Temple's bound with a proved gap for a sawtooth ring of 4 triangles in the Hubbard model

The eight sites have one orbital each, and the 12 bonds are 1–2–3–4, 1–4, 1–5, 1–6, 2–5, 2–7, 3–7, 3–8, 4–6 and 4–8. The Hamiltonian is H = −t Σ hᵢⱼ + U Σ nᵢ↑nᵢ↓, where hᵢⱼ = Σσ (c†ᵢσ cⱼσ + h.c.) hops along a bond. Here t = 1 and U = 3, so energies are in units of t.

With five electrons and total spin 3/2, this finite lattice model has 504 multiplets, with energies E₀ ≤ E₁ ≤ …. We bound E₀ from both sides, using only products of the Hamiltonian with vectors.

Bounds are rounded outwards: lower ones (including Temple's ρ) down, and upper ones (the mean energies) up. Differences and percentages come from the printed numbers.

Temple's inequality says that a state with mean energy m and variance σ² gives E₀ ≥ m − σ²/(ρ − m), provided that m < ρ ≤ E₁. It follows from ⟨(H − E₀)(H − ρ)⟩ ≥ 0. A Ritz value for E₁ is an upper bound, so it can't serve as ρ. But the repulsion is positive, so no level Eⱼ falls as U grows, and at U = 0 all are known. The one-electron levels are −3.2361, −1.4142 (twice), 0, 1.2361, 1.4142 (twice) and 2. Listing their occupations from the lowest up, the free quartets begin:

level | occupations | energy
E₀ | 2111 | −9.3006
E₁ | 21101 | −8.0645
E₂–E₃ | 211001, 2110001 | −7.8864
E₄–E₅ | 1211, 1121 | −7.4787

The free E₁ gives ρ = −8.065, but at U = 3 the best trial state has m = −8.201060, which leaves little room. So start from E₄ ≥ −7.479 and raise U in steps, with the start and the steps planned from the numerical low spectrum up to the final U. Eⱼ ≥ x means that at most j levels lie below x, so finding i of them in a window under x leaves at most j − i below the window, there and at all larger U. Residuals verify each value to 10⁻⁴ (<0.01 s in all, without the planning).

U | known | eigenvalues found below that | conclusion
0.8 | E₄ ≥ −7.479 | −7.5024, −7.5024 | E₂ ≥ −7.503
1.25 | E₂ ≥ −7.503 | −7.5145 | E₁ ≥ −7.515

So ρ = −7.515 is valid at U = 3, whereas such a chain from E₂ is estimated to end near −7.90. The trial states are Lanczos vectors grown from the free ground quartet, which has Σ⟨nᵢ↑nᵢ↓⟩ = 4×0.0780 + 4×0.0393 = 0.4692, and so m ≈ −9.3006 + 3×0.4692. The tridiagonal matrix begins with −7.89, −0.30, −0.26, −0.99, −1.09 on its diagonal and 1.50, 2.05, 2.69, 2.55 beside it. Lehmann's bound is Temple's for the vector of the same Krylov space that makes it highest. Widths are shares of the 0.308 that m gains in all.

Lanczos steps | m ≥ E₀ | σ² | ρ − m | Temple | width | Lehmann | width
0 | −7.893 | 2.24 | 0.378 | −13.9 | 1950% | −13.9 | 1950%
1 | −8.177 | 0.147 | 0.662 | −8.40 | 72% | −8.39 | 69%
2 | −8.197 | 0.0191 | 0.682 | −8.226 | 9.4% | −8.222 | 8.1%
3 | −8.20044 | 0.00320 | 0.68544 | −8.2052 | 1.5% | −8.2043 | 1.3%
4 | −8.20097 | 0.000705 | 0.68597 | −8.2020 | 0.33% | −8.20176 | 0.26%
6 | −8.201060 | 0.000015 | 0.686060 | −8.201082 | 0.0071% | −8.201079 | 0.0062%

Taking E₀ ≈ −8.201060, after one step the upper bound is off by 0.024 and Temple's by 0.20. The inequality allows the admixed states to sit at ρ, 0.686 above E₀, while their typical excitation energy σ²/(m − E₀) is 0.147/0.024 ≈ 6.1. The numerical E₁ ≈ −6.960 in place of ρ would narrow Temple's last bracket by a factor of 1.81. Temple's last bound is −8.201082, and Lehmann's best gives −8.201079 ≤ E₀ ≤ −8.201060. This quartet is nondegenerate, with the next at least 0.686060 higher.